Building the Kantorovich potential of five electrons on 13 sites of a honeycomb lattice

A finite lattice model has five electrons, at most one per site. Along two unit vectors at 60°, the sites are A (3,0), B (4,0), C (1,1), D (2,1), E (4,1), F (0,2), G (2,2), H (3,2), J (1,3), K (3,3), L (1,4), M (2,4), P (2,5):

      A B
   C D   E
  F   G H
     J   K
      L M
         P

The softened Coulomb pair energy 200/√(r² + 2) is rounded to w = 115, 89, 82, 67, 60, 53, 52, 47, 44, 42 at squared distances r² = 1, 3, 4, 7, 9, 12, 13, 16, 19, 21. The mean occupations are ρ = A 0.5, B 0.8, C 0.8, D 0.5, E 0.4, F 0.4, G 0.4, H 0.3, J 0.3, K 0.2, L 0.2, M 0.1, P 0.1. A plan is a mixture of configurations (lists of occupied sites) with these means, and V is the least mean repulsion of any plan. No quantum state with these occupations has less.

The pair energies are
    B  C   D   E   F   G   H   J   K   L   M   P
A 115 89 115  89  67  89  82  67  60  53  52  42
B     67  89 115  53  82  89  60  67  52  53  44
C        115  60 115  89  67  82  53  60  52  42
D             82  89 115  89  89  67  67  60  47
E                 52  89 115  67  89  60  67  53
F                     82  60  89  52  67  53  44
G                        115 115  89  89  82  60
H                             89 115  82  89  67
J                                 82 115  89  67
K                                     89 115  89
L                                        115  89
M                                            115

Given any potential u on the sites, call a configuration's repulsion minus its sum of u its net energy. If c is the lowest of the 1287 net energies, averaging gives V ≥ c + Σ u_i ρ_i. Start from the Hartree potential Σ_{j≠i} w_ij ρ_j, rounded: u = A 395, B 334, C 338, D 426, E 378, F 344, G 426, H 408, J 382, K 349, L 333, M 332, P 263. The lowest is AEFGM, with c = 722 − 395 − 378 − 344 − 426 − 332 = −1153, so V ≥ −1153 + 1840.2 = 687.2.

If every lowest configuration has at most k electrons in a set S, but ρ(S) > k, raising u on S by δ gains δ(ρ(S) − k), until a fuller configuration ties. Each step scans many sets for an S with a large gain. It lists the configurations that are lowest, then one that ties with them soonest and its present net energy.
1. S = BC has ρ = 1.6 but gets none from AEFGM. BDFHM has 1 there, at 724 − 334 − 426 − 344 − 408 − 332 = −1120, so δ = 33. Now u = (395, 367, 371, 426, 378, 344, 426, 408, 382, 349, 333, 332, 263), c = −1153, V ≥ 740.
2. S = BCGJKLP has ρ = 2.8 but gets 1 from AEFGM, BDFHM. ACEJK has 3 there, at 738 − 395 − 371 − 378 − 382 − 349 = −1137, so δ = 16/2 = 8. Now u = (395, 375, 379, 426, 378, 344, 434, 408, 390, 357, 341, 332, 271), c = −1161, V ≥ 754.4.
3. S = BCEF has ρ = 2.4 but gets 2 from ACEJK, AEFGM, BDFHM. BCEGL has 3 there, at 763 − 375 − 379 − 378 − 434 − 341 = −1144, so δ = 17. Now u = (395, 392, 396, 426, 395, 361, 434, 408, 390, 357, 341, 332, 271), c = −1195, V ≥ 761.2.
4. S = ABCDEFGHJ has ρ = 4.4 but gets 4 from ACEJK, AEFGM, BCEGL, BDFHM. BCEGJ has 5 there, at 826 − 392 − 396 − 395 − 434 − 390 = −1181, so δ = 14. Now u = (409, 406, 410, 440, 409, 375, 448, 422, 404, 357, 341, 332, 271), c = −1251, V ≥ 766.8.
5. S = ABCDP has ρ = 2.7 but gets at most 2 from ACEJK, AEFGM, BCEGJ, BCEGL, BDFHJ, BDFHM. BCDHJ has 3 there, at 836 − 406 − 410 − 440 − 422 − 404 = −1246, so δ = 5. Now u = (414, 411, 415, 445, 409, 375, 448, 422, 404, 357, 341, 332, 276), c = −1261, V ≥ 770.3.
6. S = ACDF has ρ = 2.2 but gets at most 2 from ACEJK, BCDHJ, BCDJK, BCEGJ, BCEGL, BDFHJ, BDFHM. ACEFM has 3 there, at 696 − 414 − 415 − 409 − 375 − 332 = −1249, so δ = 12. Now u = (426, 411, 427, 457, 409, 387, 448, 422, 404, 357, 341, 332, 276), c = −1285, V ≥ 772.7.
7. S = ABDG has ρ = 2.2 but gets at most 2 from ACEFM, ACEJK, ADEFM, BCDHJ, BCDJK, BDFHJ, BDFHM. BDFGM has 3 there, at 758 − 411 − 457 − 387 − 448 − 332 = −1277, so δ = 8. Now u = (434, 419, 427, 465, 409, 387, 456, 422, 404, 357, 341, 332, 276), c = −1301, V ≥ 774.3.
8. S = BCFLP has ρ = 2.3 but gets at most 2 from ADEFM, BCDHJ, BCDJK, BDFGM, BDFHJ, BDFHM. BDFGP has 3 there, at 705 − 419 − 465 − 387 − 456 − 276 = −1298, so δ = 3. Now u = (434, 422, 430, 465, 409, 390, 456, 422, 404, 357, 344, 332, 279), c = −1307, V ≥ 775.2.
9. S = ABCEF has ρ = 2.9 but gets 2 from BCDHJ, BCDJK, BDFGM, BDFGP, BDFHJ, BDFHM, BDFHP. ABFGM has 3 there, at 728 − 434 − 422 − 390 − 456 − 332 = −1306, so δ = 1. Now u = (435, 423, 431, 465, 410, 391, 456, 422, 404, 357, 344, 332, 279), c = −1309, V ≥ 776.1.
10. S = ACDF has ρ = 2.2 but gets 2 from ABFGM, ACEGL, ACEGP, BCDHJ, BCDJK, BCFGK, BDFGM, BDFGP, BDFHJ, BDFHM, BDFHP. ADEFM has 3 there, at 726 − 435 − 465 − 410 − 391 − 332 = −1307, so δ = 2. Now u = (437, 423, 433, 467, 410, 393, 456, 422, 404, 357, 344, 332, 279), c = −1313, V ≥ 776.5.
11. S = BE has ρ = 1.2 but gets 1 from ABFGM, ACEGL, ACEGP, ADEFM, BCDHJ, BCDJK, BCFGK, BDFGM, BDFGP, BDFHJ, BDFHM, BDFHP. BDEFJ has 2 there, at 785 − 423 − 467 − 410 − 393 − 404 = −1312, so δ = 1. Now u = (437, 424, 433, 467, 411, 393, 456, 422, 404, 357, 344, 332, 279), c = −1314, V ≥ 776.7.
12. S = ABEHK has ρ = 2.2 but gets at most 2 from ABFGM, ACEGL, ACEGP, ADEFM, BCDHJ, BCDJK, BCFGK, BDEFJ, BDEFM, BDFGM, BDFGP, BDFHJ, BDFHM, BDFHP. ABCHJ has 3 there, at 807 − 437 − 424 − 433 − 422 − 404 = −1313, so δ = 1. Now u = (438, 425, 433, 467, 412, 393, 456, 423, 404, 358, 344, 332, 279), c = −1316, V ≥ 776.9.
13. S = ABCDFL has ρ = 3.2 but gets at most 3 from ABCHJ, ABCJK, ABFGM, ACEGL, ACEGP, ADEFM, BCDHJ, BCDJK, BCFGK, BDEFJ, BDEFM, BDFHJ, BDFHM, BDFHP. BCDHL has 4 there, at 777 − 425 − 433 − 467 − 423 − 344 = −1315, so δ = 1. Now u = (439, 426, 434, 468, 412, 394, 456, 423, 404, 358, 345, 332, 279), c = −1319, V ≥ 777.1.
14. S = ABDEGHK has ρ = 3.1 but gets 3 from 16 configurations. ABFGK has 4 there, at 756 − 439 − 426 − 394 − 456 − 358 = −1317, so δ = 2. Now u = (441, 428, 434, 470, 414, 394, 458, 425, 404, 360, 345, 332, 279), c = −1325, V ≥ 777.3.
15. S = BCEP has ρ = 2.1 but gets at most 2 from 18 configurations. ACEGP has 3 there, at 702 − 441 − 434 − 414 − 458 − 279 = −1324, so δ = 1. Now u = (441, 429, 435, 470, 415, 394, 458, 425, 404, 360, 345, 332, 280), c = −1327, V ≥ 777.4.
16. S = ABDG has ρ = 2.2 but gets 2 from 15 configurations. ABFGK has 3 there, at 756 − 441 − 429 − 394 − 458 − 360 = −1326, so δ = 1. Now u = (442, 430, 435, 471, 415, 394, 459, 425, 404, 360, 345, 332, 280), c = −1329, V ≥ 777.6.
17. S = ACDF has ρ = 2.2 but gets 2 from 19 configurations. ADEFM has 3 there, at 726 − 442 − 471 − 415 − 394 − 332 = −1328, so δ = 1. Now u = (443, 430, 436, 472, 415, 395, 459, 425, 404, 360, 345, 332, 280), c = −1331, V ≥ 777.8.

No set is short now, yet the lowest configurations still can't be mixed into ρ. Maximizing over all potentials at once, a linear program, gives u = (449, 432, 442, 478, 415, 399, 460, 425, 403, 360, 344, 329, 280), c = −1344 and V ≥ 778.4. Its lowest configurations do yield a plan, which attains that bound:
probability | configuration | repulsion | sum of u
0.2 | BCDEL | 67 + 89 + 115 + 52 + 115 + 60 + 60 + 82 + 67 + 60 = 767 | 2111
0.2 | BCDHJ | 67 + 89 + 89 + 60 + 115 + 67 + 82 + 89 + 89 + 89 = 836 | 2180
0.1 | ABCGP | 115 + 89 + 89 + 42 + 67 + 82 + 44 + 89 + 42 + 60 = 719 | 2063
0.1 | ABCHJ | 115 + 89 + 82 + 67 + 67 + 89 + 60 + 67 + 82 + 89 = 807 | 2151
0.1 | ABFGK | 115 + 67 + 89 + 60 + 53 + 82 + 67 + 82 + 52 + 89 = 756 | 2100
0.1 | ACEFG | 89 + 89 + 67 + 89 + 60 + 115 + 89 + 52 + 89 + 82 = 821 | 2165
0.1 | ADEFM | 115 + 89 + 67 + 52 + 82 + 89 + 60 + 52 + 67 + 53 = 726 | 2070
0.1 | BCFGK | 67 + 53 + 82 + 67 + 115 + 89 + 53 + 82 + 52 + 89 = 749 | 2093
Hence V = 0.2·767 + 0.2·836 + 0.1·719 + 0.1·807 + 0.1·756 + 0.1·821 + 0.1·726 + 0.1·749 = 778.4, which is 141.75 below the mean field, Σ_{i<j} w_ij ρ_i ρ_j = 920.15. Relative to that 141.75, the gap was 64% initially, 8.2% after step 4, 1.6% after step 9, 0.92% after step 13 and 0.42% after step 17.